Handy–Bessis bounds for a superconducting island with Josephson energy −12 cos φ − 8 cos 3φ

A superconducting island has H = 4n² + V in units of its charging energy e²/2C, with V = −12 cos φ − 8 cos 3φ. The phase φ has period 2π, and n = −i d/dφ counts Cooper pairs, with no cut-off. V has a local minimum of −20.0 at φ = 0; local minima of −2.83 at φ ≈ ±1.93; local maxima of 2.83 at φ ≈ ±1.21; a local maximum of 20.0 at φ = π. Bound the lowest level, E₀.

Bounds, including derived ones, are rounded outwards (lower ones down, upper ones up). Widths come from the printed numbers.

The lowest state has no node, so cₜ = ∫ψ cos tφ dφ are the moments of a positive measure. For a test function h, (H − E)h = R with
  R = −4h″ + (−12 cos φ − 8 cos 3φ − E)h.
At E = E₀, ∫Rψ dφ = 0. Taking h = cos tφ gives
  −4cₜ₊₃ − 6cₜ₊₁ + [4t² − E]cₜ − 6cₜ₋₁ − 4cₜ₋₃ = 0
With c₀ = 1, in terms of E, c₁ and c₂,
  c₃ = −0.125E − 1.5c₁
  c₄ = −1.5 + c₁ − 0.25Ec₁ − 2.5c₂
  c₅ = (3E − 4c₁ + 64c₂ − 4Ec₂)/16
  c₆ = (40 − 36E + E² − 480c₁ + 24Ec₁ + 72c₂)/32
  c₇ = (−768 + 9E + 564c₁ − 136Ec₁ + 2E²c₁ − 1472c₂ + 32Ec₂)/32

Their Toeplitz matrix must be positive. Where that fails, some h has R > 0, which the integral above forbids at E₀. At E = −13,
  h = 6.3 + 2 cos 2φ + cos 3φ
  h″ = −8 cos 2φ − 9 cos 3φ
  R = 77.9 − 95.6 cos φ + 52 cos 2φ − 13.4 cos 3φ − 6 cos 4φ − 8 cos 5φ − 4 cos 6φ
R is positive, with minimum 2.9 at φ = 0. As h > 0 too, the local energy E + R/h exceeds E, and E₀ > −13 (Barta).
At E = −9.46,
  h = 326.3 + 426 cos φ + 195 cos 2φ + 87 cos 3φ + 30 cos 4φ + 10 cos 5φ + 2 cos 6φ + cos 7φ
  h″ = −426 cos φ − 780 cos 2φ − 783 cos 3φ − 480 cos 4φ − 250 cos 5φ − 72 cos 6φ − 49 cos 7φ
  R = 182.798 − 251.64 cos φ + 142.7 cos 2φ − 13.38 cos 3φ − 86.2 cos 4φ + 122.6 cos 5φ − 107.08 cos 6φ + 73.46 cos 7φ − 46 cos 8φ − 8 cos 9φ − 4 cos 10φ
R is positive, with minimum 5.3 at φ = 0. Also h > 0, so E₀ > −9.46.
At E = −8.7,
  h = −18 − 35 cos φ − 14 cos 2φ − 6 cos 3φ − 2 cos 4φ − cos 5φ
  h″ = 35 cos φ + 56 cos 2φ + 54 cos 3φ + 32 cos 4φ + 25 cos 5φ
  R = 77.4 − 80.5 cos φ + 44.2 cos 2φ − 28.2 cos 3φ + 36.6 cos 4φ − 40.7 cos 5φ + 30 cos 6φ + 8 cos 7φ + 4 cos 8φ
R is positive, with minimum 4.8 at φ ≈ ±0.448. Here h changes sign at φ ≈ ±1.91. Kept only where h < 0, so that hR < 0, the test function is a trial state of energy below E, so E₀ < −8.7.
At E = −9.33,
  h = −304.7 − 446 cos φ − 190 cos 2φ − 87 cos 3φ − 30 cos 4φ − 10 cos 5φ − 2 cos 6φ − cos 7φ
  h″ = 446 cos φ + 760 cos 2φ + 783 cos 3φ + 480 cos 4φ + 250 cos 5φ + 72 cos 6φ + 49 cos 7φ
  R = 181.149 − 268.78 cos φ + 209.3 cos 2φ − 178.11 cos 3φ + 170.1 cos 4φ − 141.3 cos 5φ + 107.34 cos 6φ − 73.33 cos 7φ + 46 cos 8φ + 8 cos 9φ + 4 cos 10φ
R is positive, with minimum 1.3 at φ ≈ ±0.362. Here h changes sign at φ ≈ ±2.70, so E₀ < −9.33.
The table has the best bounds found as more moments are used, each with an exactly checked h. Diagonalization guides the search for E. The interval's width is relative to the first excitation energy, E₁ − E₀ ≈ 12.7.

moments up to | largest parity block | E₀ | width | seconds
harmonic 4 | 3 | [−18.2, 3.8] | 1.7 | 0.03
harmonic 6 | 4 | [−12.0, −3.8] | 0.65 | 0.03
harmonic 8 | 5 | [−9.89, −8.8] | 0.086 | 0.03
harmonic 10 | 6 | [−9.437, −9.346] | 0.0072 | 0.04
harmonic 12 | 7 | [−9.3944, −9.3884] | 4.7×10⁻⁴ | 0.05
harmonic 14 | 8 | [−9.39153, −9.39124] | 2.3×10⁻⁵ | 0.05
harmonic 16 | 9 | [−9.391387, −9.391375] | 9.4×10⁻⁷ | 0.07
harmonic 20 | 11 | [−9.3913809, −9.3913808] | 7.9×10⁻⁹ | 0.1

Perturbation theory about the free island multiplies its lowest state by 1 + h₁ + h₂ + …, with
  h₁ = (27 cos φ + 2 cos 3φ)/9
  h₂ = (1269 cos 2φ + 135 cos 4φ + 4 cos 6φ)/648
Its energy term vanishes at orders 3 and 5. Its partial sums, of the terms as rounded, compare with the best bounds on E₀ as follows.

order | energy term | sum | (sum − nearer bound)/(E₁ − E₀)
0 and 1 | 0 | 0 | 0.74
2 | −170/9 ≈ −18.89 | −18.89 | −0.75
4 | 311395/5832 ≈ 53.39 | 34.50 | 3.5
6 | ≈ −370.72 | −336.22 | −26

Let E* be the lowest level for V = −12 cos φ − 4 cos 3φ. With test functions h,
  R = −4h″ + (−12 cos φ − 4 cos 3φ − E)h
  −2cₜ₊₃ − 6cₜ₊₁ + [4t² − E]cₜ − 6cₜ₋₁ − 2cₜ₋₃ = 0
  c₃ = −0.25E − 3c₁
  c₄ = −3 + 2c₁ − 0.5Ec₁ − 4c₂
  c₅ = 0.75E + 5c₁ + 8c₂ − 0.5Ec₂
At E = −8.4,
  h = 68 + 77 cos φ + 30 cos 2φ + 10 cos 3φ + 3 cos 4φ + cos 5φ
  h″ = −77 cos φ − 120 cos 2φ − 90 cos 3φ − 48 cos 4φ − 25 cos 5φ
  R = 89.2 − 107.2 cos φ + 54 cos 2φ − 26 cos 3φ − 2.8 cos 4φ + 30.4 cos 5φ − 26 cos 6φ − 6 cos 7φ − 2 cos 8φ
R is positive, with minimum 3.6 at φ = 0. Also h > 0, so E* > −8.4.
At E = −7.9,
  h = −58 − 85 cos φ − 30 cos 2φ − 10 cos 3φ − 3 cos 4φ − cos 5φ
  h″ = 85 cos φ + 120 cos 2φ + 90 cos 3φ + 48 cos 4φ + 25 cos 5φ
  R = 71.8 − 69.5 cos φ + 25 cos 2φ − 9 cos 3φ + 20.3 cos 4φ − 29.9 cos 5φ + 26 cos 6φ + 6 cos 7φ + 2 cos 8φ
R is positive, with minimum 5.6 at φ ≈ ±0.455. Here h changes sign at φ ≈ ±2.52, so E* < −7.9.
Moments up to harmonic 20 put E* in [−8.1630420, −8.1630419], and E* − E₀ in [1.2283388, 1.2283390].